Is there a gap in a four-state chain with the moves 01 ↔ 13 ↔ 30, 02 ↔ 03 ↔ 22, 10 ↔ 12 and 23 ↔ 32?

Each site of an infinite chain has the states |0⟩, |1⟩, |2⟩, |3⟩, and H = Σhᵢ, where hᵢ acts on 2 consecutive sites as P₁ + P₂ + P₃ + P₄, with orthogonal projectors on
P₁: 3|01⟩ − 2|13⟩ + 2|30⟩
P₂: 3|02⟩ − |03⟩ − |22⟩
P₃: |10⟩ − |12⟩
P₄: |23⟩ − |32⟩
Bound Δ, the infimum of the positive spectrum over all finite defects and domain walls between zero-energy states.

Lower bounds on the levels εₘ are rounded down.

Up to period 3, the repeating patterns on which no term acts are 0, 1 and 3.

On 3 sites, h₁+h₂ splits the strings on which it acts into connected classes:
the 32 strings connected to 001: eigenvalues 0 (×12), 0.0801, 0.134, 0.263, 0.405, …
011 131 301 313 330: [[9,−6,6,0,0], [−6,4,−4,0,0], [6,−4,13,−6,6], [0,0,−6,4,−4], [0,0,6,−4,4]]/17, eigenvalues 0 (×3), 11/17, 23/17
021 031 221: [[9,−3,−3], [−3,1,1], [−3,1,1]]/11, eigenvalues 0 (×2), 1
100 120 (and 4 more with this spectrum): [[1,−1], [−1,1]]/2, eigenvalues 0, 1
201 213 230 320: [[18,−12,12,0], [−12,8,−8,0], [12,−8,25,−17], [0,0,−17,17]]/34, characteristic polynomial x²(17x² − 34x + 15), eigenvalues 0 (×2), (17 − √34)/17, (17 + √34)/17
233 323 332: [[1,−1,0], [−1,2,−1], [0,−1,1]]/2, eigenvalues 0, 1/2, 3/2

Lower bounds. Let εₘ be the least nonzero level of m consecutive terms with open ends. Terms more than 1 apart commute, so their products are ≥ 0, and ‖h‖ ≤ 1. Squaring the block and adding its translates, as Knabe did, then gives Δ ≥ (mεₘ − 1)/(m − 1), which no length below makes positive. A semidefinite program also looks for a γ for which H² − γH splits into positive m-term pieces and positive distant products, so Δ ≥ γ.
m | largest matrix | εₘ ≥ | in the class of | unknowns in the program | γ | seconds
2 | 32 | 0.0800 | 001 | 4 | fails (≈ −0.58) | 0.03
3 | 194 | 0.000759 | 0001 | 225 | fails (≈ −0.14) | 0.6

Upper bounds. H maps a finite defect in such patterns only to other shapes and positions of it, and any positive level among these is at least Δ (z is the Bloch phase per step, tried at ±1). A search of hundreds of defects for low levels gave these examples:
- …111 000… and …111 2 000… form a closed class, which stays in place. On it 2H = [[1,−1], [−1,1]]. Here there is 1 zero mode, and the next level is 1.
- …333 0 111… and …333 13 111… form a closed class, which travels in steps of 1. On it 17H = [[13+6z+6z⁻¹,−4−6z⁻¹], [−4−6z,4]]. At z = −1 there is 1 zero mode, and the next level is 5/17.
- …333 2 333… only hops, in steps of 1. On it 2H = 2 − z − z⁻¹. Its rank is 0 at z = 1 but 1 at z = −1. So a band rises continuously from zero, as about 0.50 times the squared change in wave number.

Hence Δ = 0, and no block of any length could give a positive bound.